Local energies of the spin-(½, 3/2) Heisenberg two-leg ladder with single-ion anisotropy

Each cell n ∈ ℤ has spins aₙ and bₙ of lengths ½ and 3/2 (ħ = 1), and

H = Σₙ [aₙ·aₙ₊₁ + bₙ·bₙ₊₁ + 0.5 aₙ·bₙ − (bᶻₙ)²].

Bound the ground-state energy per cell, e, by Barta's inequality with Jastrow functions.

Bounds are rounded outwards (lower ones down, upper ones and ⟨H⟩ up), but values after ≈ are rounded to the nearest. Gaps come from the printed bounds.

Turning a₁, b₂, a₃, b₄, … by π about z leaves no positive off-diagonal element. The ground state is then nonnegative, so for any ψ > 0, e is an average of the local energy Hψ/ψ per cell over configurations, and at least its minimum. For spins of length s and z component m, put ψ = φ Π √binomial(2s, s + m). A step from m to m ± 1 then contributes s ∓ m in place of a square root. A pattern lists the sites in the order a₁, b₁, a₂, … and repeats. Single and double arrows are m = ±½ and ±3/2.

For φ = 1 the local energy is 0.625 on ↑⇑, −1.875 on ↑↑, −2.375 on ↑↓, −0.875 on ↑⇓, −9.125 on ↑⇑↑⇓, −9.375 on ↑⇑↓⇓ and −10.875 on ↑⇓↓⇑, and a search of all patterns finds nothing lower than −10.875.

For φ = Πₙ u^((bᶻₙ)²), lowering aᶻₙ and raising aᶻₙ₊₁ multiplies φ by 1; lowering bᶻₙ and raising bᶻₙ₊₁, by u^(−2bᶻₙ + 2bᶻₙ₊₁ + 2); lowering aᶻₙ and raising bᶻₙ, by u^(2bᶻₙ + 1) (with the values before the move).

pattern | local energy | at u = 3/2
↑⇑ | 0.625 | 0.6250
↑↑ | 0.375 − 2.25u² | −4.6875
↑↓ | −0.375 − 2u² | −4.8750
↑⇓ | −0.125 − 0.75u⁻² | −0.4583
↑↑↓↓ | −3.125 − 0.25u² − 0.5u⁴ | −6.2188
↑↓↓↑ | −3.875 − 0.5u⁴ | −6.4063
↑⇓↓⇑ | −5.625 − 4.5u⁻⁴ − 0.75u⁻² | −6.8472

Each piece of the local energy depends on at most three consecutive spins, so a configuration is a path through overlapping words, and the lowest is a cycle. The table shows a few, including the lowest from a search of them all, the pattern ↑⇓↓⇑, so e ≥ −493/72 ≈ −6.8472.

For φ = Πₙ u^(2 aᶻₙbᶻₙ) v^((bᶻₙ)²) w^(2 bᶻₙaᶻₙ₊₁), lowering aᶻₙ and raising aᶻₙ₊₁ multiplies φ by u^(−2bᶻₙ + 2bᶻₙ₊₁) w^(−2bᶻₙ₋₁ + 2bᶻₙ); lowering bᶻₙ and raising bᶻₙ₊₁, by u^(−2aᶻₙ + 2aᶻₙ₊₁) v^(−2bᶻₙ + 2bᶻₙ₊₁ + 2) w^(−2aᶻₙ₊₁ + 2aᶻₙ₊₂); lowering aᶻₙ and raising bᶻₙ, by u^(−2bᶻₙ − 1) v^(2bᶻₙ + 1) w^(−2bᶻₙ₋₁ + 2aᶻₙ₊₁).

pattern | local energy | at u = 11/9, v = 3/2, w = 4/3
↑⇑ | 0.625 | 0.6250
↑↑ | 0.375 − 0.25u⁻²v² − 2v² | −4.5015
↑↓ | 0.125 − 0.5w² − 2v² | −5.2639
↑⇓ | −0.125 − 0.75u²v⁻²w⁴ | −1.6987
↑⇑↓⇓ | −4.375 − 0.5u⁻⁶w⁶ − 4.5u⁻²v⁻⁴w² | −6.2756
↑↓↓↑ | −0.875 − 0.5(u⁻²v⁴w² + w⁻²) − 2.5u²w⁻² | −6.2693
↑⇓↓⇑ | −5.125 − 4.5u²v⁻⁴w⁻² − 0.75u²v⁻²w⁻⁴ − 0.5u⁶w⁻⁶ | −6.32611
↑↑↑↓↓↑↓↓ | −0.625 − 0.5(u⁻² + w² + u²) − 0.125(u⁻²w² + u⁻²v⁴ + v⁴w⁻² + v⁴w² + u²w⁻² + u²v⁴) − 0.0625(u⁻²v² + u⁻²v²w²) − 0.625w⁻² | −6.3123

With words of five spins, the search finds no cycle below the pattern ↑⇓↓⇑, so e ≥ −6.3262.

For φ = Πₙ u^(2 aᶻₙbᶻₙ) v^(2 aᶻₙaᶻₙ₊₁) w^((bᶻₙ)²) t^(2 bᶻₙbᶻₙ₊₁), lowering aᶻₙ and raising aᶻₙ₊₁ multiplies φ by u^(−2bᶻₙ + 2bᶻₙ₊₁) v^(−2aᶻₙ₋₁ + 2aᶻₙ₊₂); lowering bᶻₙ and raising bᶻₙ₊₁, by u^(−2aᶻₙ + 2aᶻₙ₊₁) w^(−2bᶻₙ + 2bᶻₙ₊₁ + 2) t^(−2bᶻₙ₋₁ + 2bᶻₙ − 2bᶻₙ₊₁ + 2bᶻₙ₊₂ − 2); lowering aᶻₙ and raising bᶻₙ, by u^(−2bᶻₙ − 1) v^(−2aᶻₙ₋₁ − 2aᶻₙ₊₁) w^(2bᶻₙ + 1) t^(2bᶻₙ₋₁ + 2bᶻₙ₊₁).

pattern | local energy | at u = 9/10, v = 11/16, w = 9/8, t = 9/11
↑⇑ | 0.625 | 0.6250
↑↑ | 0.375 − 0.25u⁻²v⁻²w²t² − 2w²t⁻² | −3.9595
↑↓ | 0.125 − 0.5v⁻²t⁻² − 2w²t⁻² | −5.2365
↑⇓ | −0.125 − 0.75u²v⁻²w⁻²t⁻⁶ | −3.5103
↑↓↓↑ | −0.875 − 0.5(u⁻²w⁴t⁻⁶ + v²t² + u²v²) − 2u²t² | −5.6052
↑⇓↓⇑ | −5.125 − 4.5u²w⁻⁴t¹⁰ − 0.75u²v²w⁻²t⁶ − 0.5u⁶v² | −5.6246
↑⇑↑⇑↓⇓↓⇓ | −1.875 − 0.25u⁻⁶v⁻² − 2.25u⁻²w⁻⁴t⁻² | −5.4608
↑⇑↓⇓↓⇑↑⇓ | −4.5 − 0.125(u⁻⁶v⁻² + u⁶v⁻²) − 1.125(u⁻²w⁻⁴t¹⁰ + u²w⁻⁴t¹⁰) − 2.25w⁻⁴t¹⁰ − 0.375u²w⁻²t⁶ | −5.5920

With words of seven spins, the search finds no cycle below the pattern ↑⇓↓⇑, so e ≥ −5.6246.

A matrix-product state of bond dimension 32 gives e ≤ −5.501. Each row below optimizes one factor for every product of z components of its type and of even degree. Distances count places in the order above. The factors printed above were simplified, so a row of the same type can do better. A gap is the distance to −5.501 as a fraction of that bound's depth below the infinite-temperature energy of −1.25.

products | factors | e ≥ | gap | some lowest patterns | ⟨H⟩ in ψ | time
one site | 1 | −6.728 | 29% | ↑↓↓↑, ↑⇓↓⇑ | −3.466 | 0.01 s
pairs, distance ≤ 1 | 3 | −6.305 | 19% | ↑⇑↓⇓, ↑↓↓↑, ↑⇓↓⇑ | −2.315 | 0.02 s
pairs, distance ≤ 2 | 5 | −5.610 | 2.6% | ↑↓↓↑, ↑⇓↓⇑, ↑⇑↑⇑↓⇓↓⇓ | −4.881 | 0.04 s
pairs, distance ≤ 3 | 7 | −5.604 | 2.4% | ↑↓↓↑, ↑⇓↓⇑, ↑⇑↓⇓↓⇑↑⇓ | −4.886 | 0.3 s
degree ≤ 4, distance ≤ 2 | 13 | −5.586 | 2.0% | ↑↓↓↑, ↑⇓↓⇑, ↑⇑↓⇓↓⇑↑⇓ | −4.878 | 0.2 s
degree ≤ 4, distance ≤ 3 | 25 | −5.573 | 1.7% | ↑⇑↓⇓, ↑↓↓↑, ↑⇓↓⇑ | −4.896 | 2 s

So local energies and that state give −5.573 ≤ e ≤ −5.501. The lower bound comes from the optimized factors of the row “degree ≤ 4, distance ≤ 3”, by a separate certificate that is not printed. For comparison, locally translation-invariant density matrices on six spins give e ≥ −5.529 (0.5 s), a gap of 0.028, which is 2.6 times narrower than the 0.072 of local energies. Altogether, with those density matrices, −5.529 ≤ e ≤ −5.501.